Bounds on the magnetization curve of the spin-1/2 Heisenberg antiferromagnet on the Kekulé honeycomb lattice, J = (1, 1/3)

Spins 1/2 sit on the infinite Kekulé honeycomb lattice. Its 2D cell has six sites (A1 to A6), and A6(0,−1) is A6 shifted by (0,−1) cells. Each cell's nine bonds form two symmetry classes:
class 1, J₁ = 1: A1–A2, A1–A4, A2–A3, A3–A6, A4–A5, A5–A6 (making hexagons)
class 2, J₂ = 1/3: A1–A6(0,−1), A2–A5(1,−1), A3–A4(1,0) (making dimers)
H = Σ J Sᵢ·Sⱼ − h Σ Sᶻᵢ counts each bond once, with ħ = 1. Bound the ground-state energy per site e at every h ≥ 0, and the field h* at which all spins become polarized.

Decimal bounds and ranges are rounded outwards (lower ends down, upper ends up). Gaps and the trial energy's size come from the rounded bounds.

Let c₁, c₂ be the mean of ⟨S·S⟩ over each class, and m that of ⟨Sᶻ⟩. Then e = c₁ + (1/6)c₂ − hm. A piece with total spin T has Tᶻ ≤ T, so any rising line under its levels, plotted against T, is an operator inequality in Tᶻ. Averaged over the piece's symmetry copies, it holds for these means in any state. S₁, S₂, … are a piece's spins as listed, and a sum of spins shares its letter with its quantum number.

The bond A1–A2 has levels −3/4, 1/4 at T = 0, 1, so c₁ ≥ max[−3/4, 2m − 3/4].
The bond A1–A6(0,−1) likewise gives c₂ ≥ max[−3/4, 2m − 3/4].
(a) On the two-arm star {A1, A2, A4}, K = S₂+S₃ and T = S₁+K give S₁·K = (1/2)T(T+1) − (1/2)K(K+1) − 3/8. Its lowest level for each T is −1, 1/2 at T = 1/2, 3/2, and Tᶻ averages to 3m. So
  2c₁ ≥ max[−1, (9/2)m − 7/4].
(b) On the three-arm star {A1, A2, A4, A6(0,−1)}, K = S₂+S₃+S₄ and T = S₁+K give S₁·K = (1/2)T(T+1) − (1/2)K(K+1) − 3/8. Its lowest level for each T is −3/4, −5/4, 3/4 at T = 0, 1, 2, and Tᶻ averages to 4m. So
  2c₁ + c₂ ≥ max[−5/4, 8m − 13/4].

Minimizing e under these, with c₁ ≤ 1/4, c₂ ≤ 1/4 and |m| ≤ 1/2, gives a broken line:
h | optimal c₁, c₂ | optimal m | e ≥
0 to 4/3 | −1/2, −1/4 | 1/8 | −13/24 − (1/8)h
4/3 to 7/3 | −5/12, −5/12 | 1/6 | −35/72 − (1/6)h
above 7/3 | 1/4, 1/4 | 1/2 | 7/24 − (1/2)h
As e is concave in h, and its slope is at least −1/2, only the corners need proof, each by a positive combination of the inequalities:
  h = 0: e = (2/3)c₁ + (1/6)(2c₁ + c₂) ≥ −1/3 − 5/24 = −13/24
  h = 4/3: e = (2/3)(c₁ − 2m) + (1/6)(2c₁ + c₂) ≥ −1/2 − 5/24 = −17/24
  h = 7/3: e = (c₁ − 2m) + (1/6)(c₂ − 2m) ≥ −3/4 − 1/8 = −7/8

Trial states give upper bounds. In the cone state the spins have azimuth 0° at A1, 180° at A2, 0° at A3, 180° at A4, 0° at A5, 180° at A6 in every cell, and one polar angle θ. So e ≤ −(7/24) sin²θ + (7/24) cos²θ − (1/2)h cos θ, which is least at cos θ = (3/7)h, up to 1.
State 1 has A1, A3 and A5 down and the rest up: c₁ = −1/4, c₂ = −1/4 and m = 0, so e ≤ −7/24.
State 2 has all spins up: c₁ = 1/4, c₂ = 1/4 and m = 1/2, so e ≤ 7/24 − (1/2)h.

The pieces are added one at a time below. Gaps are relative to 0.291, the size of the trial energy at h = 0. The last column is what the inequalities allow once e is at most the trial energy, before that is rounded.
h | e ≥ from bonds | with (a) | with (b) | e ≤ | gap | m over its saturated value
0 | −0.875 | −0.625 | −0.542 | −0.291 (state 1) | 86% | ≤ 0.50
0.5 | −0.875 | −0.646 | −0.605 | −0.318 (cone) | 99% | ≤ 0.61
1 | −0.875 | −0.709 | −0.667 | −0.398 (cone) | 92% | ≤ 0.72
1.5 | −0.875 | −0.771 | −0.737 | −0.532 (cone) | 70% | ≤ 0.83
2 | −0.875 | −0.834 | −0.820 | −0.720 (cone) | 34% | 0.17 to 0.93

Above h = 7/3 the lower bound equals the polarized state's energy, so h* ≤ 7/3 < 2.334. The cone is lower than that state up to h = 7/3. So h* = 7/3 exactly.